Squares of differential operators for a quartic dispersion

(a) On the line, with p = −i d/dx, let H = p⁴ + 4px²p − p² + (1/2)x⁴. Enclose E₀, the infimum of ⟨H⟩.
(b) As in (a), with H = p⁴ + 4px²p − p² + 2x⁴.
(c) As in (a), with H = p⁴ + 4px²p − p² + 6x⁴.

Bounds are rounded outwards (lower ones down, upper ones up). Gaps and percentages come from the rounded numbers as printed.

(a) H is real, so take ψ real. Products are reduced by parts: ∫fψψ′ = −½∫f′ψ², ∫fψ′ψ″ = −½∫f′ψ′² and ∫fψψ″ = ∫(½f″ψ² − fψ′²).

The squares
  ‖ψ″ − (7/10)x²ψ + (9/10)ψ‖² = ⟨p⁴ + (7/5)px²p − (9/5)p² + (49/100)x⁴ − (63/50)x² − 59/100⟩
  (1/100)‖x²ψ − (1/3)ψ‖² = ⟨(1/100)x⁴ − (1/150)x² + 1/900⟩
  (13/5)‖xψ′‖² = ⟨(13/5)px²p⟩
  (4/5)‖ψ′ + (5/4)xψ‖² = ⟨(4/5)p² + (5/4)x² − 1⟩
  (1/60)‖xψ‖² = ⟨(1/60)x²⟩
add up to ⟨H − 143/90⟩, so E₀ ≥ 143/90 > 1.58.

Mixing xψ′ into the squares does better:
  ‖ψ″ + (7/10)x²ψ + (23/10)xψ′ + (19/15)ψ‖² = ⟨p⁴ + (389/100)px²p − (29/6)p² + (49/100)x⁴ − (917/300)x² + 41/450⟩
  (1/100)‖x²ψ + (7/3)xψ′ − 2ψ‖² = ⟨(49/900)px²p + (1/100)x⁴ − (11/100)x² + 13/150⟩
  (1/18)‖xψ′ + (3/5)ψ‖² = ⟨(1/18)px²p − 1/75⟩
  (23/6)‖ψ′ + (104/115)xψ‖² = ⟨(23/6)p² + (5408/1725)x² − 52/15⟩
  (109/3450)‖xψ‖² = ⟨(109/3450)x²⟩
These add up to ⟨H − 743/225⟩, so E₀ ≥ 743/225 > 3.30.

The state e^(−x²/2) has ⟨p⁴⟩ = 3/4, ⟨px²p⟩ = 3/4, ⟨p²⟩ = 1/2 and ⟨x⁴⟩ = 3/4, so E₀ ≤ 3/4 + 3 − 1/2 + 3/8 = 29/8 < 3.63.

So 3.30 ≤ E₀ ≤ 3.63, a gap of 19% of the height above the least value of H's Weyl symbol (1.74). Numerically (uncertified) E₀ ≈ 3.490. On the same scale the lower bounds 1.58 and 3.30 miss it by 110% and 11%, and the upper by 8.0%.

(b) The squares
  ‖ψ″ − (7/5)x²ψ + (5/4)ψ‖² = ⟨p⁴ + (14/5)px²p − (5/2)p² + (49/25)x⁴ − (7/2)x² − 99/80⟩
  (1/25)‖x²ψ‖² = ⟨(1/25)x⁴⟩
  (6/5)‖xψ′‖² = ⟨(6/5)px²p⟩
  (3/2)‖ψ′ + (3/2)xψ‖² = ⟨(3/2)p² + (27/8)x² − 9/4⟩
  (1/8)‖xψ‖² = ⟨(1/8)x²⟩
add up to ⟨H − 279/80⟩, so E₀ ≥ 279/80 > 3.487.

Mixing xψ′ into the squares does better:
  ‖ψ″ + (7/5)x²ψ + (13/5)xψ′ + (7/5)ψ‖² = ⟨p⁴ + (99/25)px²p − (27/5)p² + (49/25)x⁴ − 7x² + 28/25⟩
  (1/25)‖x²ψ + (2/3)xψ′ − (2/3)ψ‖² = ⟨(4/225)px²p + (1/25)x⁴ − (2/15)x² + 8/225⟩
  (1/45)‖xψ′ + (1/2)ψ‖² = ⟨(1/45)px²p − 1/180⟩
  (22/5)‖ψ′ + (14/11)xψ‖² = ⟨(22/5)p² + (392/55)x² − 28/5⟩
  (1/165)‖xψ‖² = ⟨(1/165)x²⟩
These add up to ⟨H − 89/20⟩, so E₀ ≥ 89/20 = 4.45.

The state e^(−2x²/3) has ⟨p⁴⟩ = 4/3, ⟨px²p⟩ = 3/4, ⟨p²⟩ = 2/3 and ⟨x⁴⟩ = 27/64, so E₀ ≤ 4/3 + 3 − 2/3 + 27/32 = 433/96 < 4.511.

So 4.450 ≤ E₀ ≤ 4.511, a gap of 2.2% of the height above the least value of H's Weyl symbol (2.74). Numerically (uncertified) E₀ ≈ 4.4880. On the same scale the lower bounds 3.487 and 4.450 miss it by 37% and 1.4%, and the upper by 0.84%.

(c) The squares
  ‖ψ″ − 2x²ψ + (7/5)ψ‖² = ⟨p⁴ + 4px²p − (14/5)p² + 4x⁴ − (28/5)x² − 51/25⟩
  2‖x²ψ − (2/5)ψ‖² = ⟨2x⁴ − (8/5)x² + 8/25⟩
  (9/5)‖ψ′ + 2xψ‖² = ⟨(9/5)p² + (36/5)x² − 18/5⟩
add up to ⟨H − 133/25⟩, so E₀ ≥ 133/25 = 5.32.

Mixing xψ′ into the squares does better:
  ‖ψ″ + (61/25)x²ψ + (74/25)xψ′ + (8/5)ψ‖² = ⟨p⁴ + (2426/625)px²p − (154/25)p² + (3721/625)x⁴ − (8662/625)x² + 338/125⟩
  (29/625)‖x²ψ + (36/29)xψ′ − (15/29)ψ‖² = ⟨(1296/18125)px²p + (29/625)x⁴ − (138/625)x² + 153/3625⟩
  (34/725)‖xψ′ + (5/17)ψ‖² = ⟨(34/725)px²p − 24/2465⟩
  (129/25)‖ψ′ + (71/43)xψ‖² = ⟨(129/25)p² + (15123/1075)x² − 213/25⟩
  (13/1075)‖xψ‖² = ⟨(13/1075)x²⟩
These add up to ⟨H − 2458/425⟩, so E₀ ≥ 2458/425 > 5.783.

The state e^(−5x²/6) has ⟨p⁴⟩ = 25/12, ⟨px²p⟩ = 3/4, ⟨p²⟩ = 5/6 and ⟨x⁴⟩ = 27/100, so E₀ ≤ 25/12 + 3 − 5/6 + 81/50 = 587/100 = 5.87.

So 5.783 ≤ E₀ ≤ 5.870, a gap of 2.1% of the height above the least value of H's Weyl symbol (4.11). Numerically (uncertified) E₀ ≈ 5.8625. On the same scale the lower bounds 5.320 and 5.783 miss it by 13% and 1.9%, and the upper by 0.18%.